Ground-state bootstrap of a circuit of five Josephson junctions on four islands

Superconducting islands 1, 2, 3 and 4 and the ground, 0, are joined by the junctions 1–2 (area 0.5), 1–3, 2–0 (area 0.5), 3–0 and 4–0. A junction of the default area, 1, has capacitance C and Josephson energy 1, in units of e²/2C. A further capacitance 0.5C joins each of 1–2, 2–3 and 3–4. H = 4nᵀc⁻¹n + V, where c is the capacitance matrix in units of C, nⱼ = −i ∂/∂φⱼ counts Cooper pairs, with no cut-off, and
  V = −0.5 cos φ₂ − cos φ₃ − cos φ₄ − cos(φ₁ − φ₃) − 0.5 cos(φ₁ − φ₂).
Bound the ground energy E₀ on both sides.

Bounds, including derived ones, are rounded outwards (lower ones down, upper ones up). Gaps and growth factors come from the printed numbers.

Here c = [2, −1, −1, 0; −1, 2, −0.5, 0; −1, −0.5, 3, −0.5; 0, 0, −0.5, 1.5], so the charging energy is (65n₁² + 80n₁n₂ + 60n₁n₃ + 20n₁n₄ + 56n₂² + 48n₂n₃ + 16n₂n₄ + 36n₃² + 24n₃n₄ + 44n₄²)/15. The ground state is invariant under (φ₁, φ₂, φ₃, φ₄) → (−φ₁, −φ₂, −φ₃, −φ₄). For an angle θ, write i[H, θ] = 2κm with [θ, m] = i, and V′ = i[m, V]. The stationarity of m sin tθ is the recursion 2κt⟨m cos tθ m⟩ = ⟨V′ sin tθ⟩ − ½κt³⟨cos tθ⟩. For instance, at t = 1:
  θ = φ₁ − φ₃: κ = 41/15, m = (35n₁ + 16n₂ − 6n₃ − 2n₄)/41, V′ = (16 sin φ₂ − 12 sin φ₃ − 4 sin φ₄ + 82 sin(φ₁ − φ₃) + 19 sin(φ₁ − φ₂))/82
    ⟨m cos θ m⟩ = (1230 + 180⟨cos φ₁⟩ − 3362⟨cos(φ₁ − φ₃)⟩ + 285⟨cos(φ₂ − φ₃)⟩ − 240⟨cos(φ₁ + φ₂ − φ₃)⟩ + 60⟨cos(φ₁ − φ₃ + φ₄)⟩ − 60⟨cos(φ₁ − φ₃ − φ₄)⟩ − 180⟨cos(φ₁ − 2φ₃)⟩ + 240⟨cos(φ₁ − φ₂ − φ₃)⟩ − 1230⟨cos(2φ₁ − 2φ₃)⟩ − 285⟨cos(2φ₁ − φ₂ − φ₃)⟩)/13448
  θ = φ₁ − φ₂: κ = 41/15, m = (25n₁ − 16n₂ + 6n₃ + 2n₄)/41, V′ = (−16 sin φ₂ + 12 sin φ₃ + 4 sin φ₄ + 38 sin(φ₁ − φ₃) + 41 sin(φ₁ − φ₂))/82
    ⟨m cos θ m⟩ = (615 + 240⟨cos φ₁⟩ − 3362⟨cos(φ₁ − φ₂)⟩ + 570⟨cos(φ₂ − φ₃)⟩ − 180⟨cos(φ₁ − φ₂ + φ₃)⟩ − 60⟨cos(φ₁ − φ₂ + φ₄)⟩ + 60⟨cos(φ₁ − φ₂ − φ₄)⟩ + 180⟨cos(φ₁ − φ₂ − φ₃)⟩ − 240⟨cos(φ₁ − 2φ₂)⟩ − 570⟨cos(2φ₁ − φ₂ − φ₃)⟩ − 615⟨cos(2φ₁ − 2φ₂)⟩)/13448

For a real periodic F, H is the local energy ε = (H exp F)/exp F plus a positive form in the operators ∂ⱼ − ∂ⱼF. Take
  F = 0.13 cos φ₂ + 0.24 cos φ₃ + 0.25 cos φ₄ + 0.26 cos(φ₁ − φ₃) + 0.15 cos(φ₁ − φ₂)
  ∂₁F = −0.26 sin(φ₁ − φ₃) − 0.15 sin(φ₁ − φ₂)
  ∂₂F = −0.13 sin φ₂ + 0.15 sin(φ₁ − φ₂)
  ∂₃F = −0.24 sin φ₃ + 0.26 sin(φ₁ − φ₃)
  ∂₄F = −0.25 sin φ₄
  ε = (−94641 − 13728 cos φ₁ − 4400 cos φ₂ − 127200 cos φ₃ − 80000 cos φ₄ − 86800 cos(φ₁ − φ₃) − 27000 cos(φ₁ − φ₂) + 9464 cos 2φ₂ + 14976 cos(φ₂ + φ₃) + 5200 cos(φ₂ + φ₄) − 5200 cos(φ₂ − φ₄) − 29796 cos(φ₂ − φ₃) + 20736 cos 2φ₃ + 14400 cos(φ₃ + φ₄) − 14400 cos(φ₃ − φ₄) + 27500 cos 2φ₄ + 10816 cos(φ₁ + φ₂ − φ₃) − 2600 cos(φ₁ − φ₃ + φ₄) + 2600 cos(φ₁ − φ₃ − φ₄) + 7488 cos(φ₁ − 2φ₃) + 4320 cos(φ₁ − φ₂ + φ₃) + 1500 cos(φ₁ − φ₂ + φ₄) − 1500 cos(φ₁ − φ₂ − φ₄) − 15136 cos(φ₁ − φ₂ − φ₃) + 6240 cos(φ₁ − 2φ₂) + 27716 cos(2φ₁ − 2φ₃) + 14820 cos(2φ₁ − φ₂ − φ₃) + 9225 cos(2φ₁ − 2φ₂))/300000
A sum of squares proves ε ≥ −1.31, so E₀ ≥ −1.31.

At level L, an operator O combines products of up to L of V's exponentials, and of up to L − 1 with one nⱼ. Every state has ⟨O†O⟩ ≥ 0, and the ground state is stationary and has ⟨O†[H, O]⟩ ≥ 0 too. The least and greatest ⟨H⟩ that they allow bound E₀, by exactly checked semidefinite duals. The gap is from the lower bound to the best trial energy, relative to the energy gained from V, −E₀ ≈ 0.634.

L | operators | lower, from ⟨O†O⟩ alone | lower | upper | gap | seconds
1 | 15 | −1.089 | −0.769 | none | 0.21 | 0.1
2 | 99 | −0.655 | −0.6357 | 1.683 | 0.0035 | 100

Trial states give E₀ ≤ −0.413 (a product state) and E₀ ≤ −0.6335 (all |nⱼ| ≤ 6). The bootstrap's upper bound can't pass about 0.20, the ground energy with n shifted by (0.5, 0.5, 0.5, 0.5), whose commutators are the same. With constraints left out at level 2:

restriction | lower | distance from the best trial energy grows by
⟨O†[H, O]⟩ ≥ 0 only at level 1, stationarity kept | −0.651 | ×8.0
no new operator uses φ₂ | −0.647 | ×6.1
no new operator uses φ₄ | −0.657 | ×11

The constraints bound other means too. The last two columns are uncertified.

mean of | certified at level 2, with ⟨H⟩ ≤ the trial energy | an optimum of ⟨O†O⟩ ≥ 0 at level 1 | product state
cos(φ₁ − φ₂) | [0.207, 0.242] | 0.41 | 0.016
cos(φ₁ − φ₃) | [0.335, 0.371] | 0.48 | 0.042

With a flux phase of π on junction 1–3 instead, level 2 and a trial state put E₀ in [−0.59682, −0.59591], higher by at least 0.0366.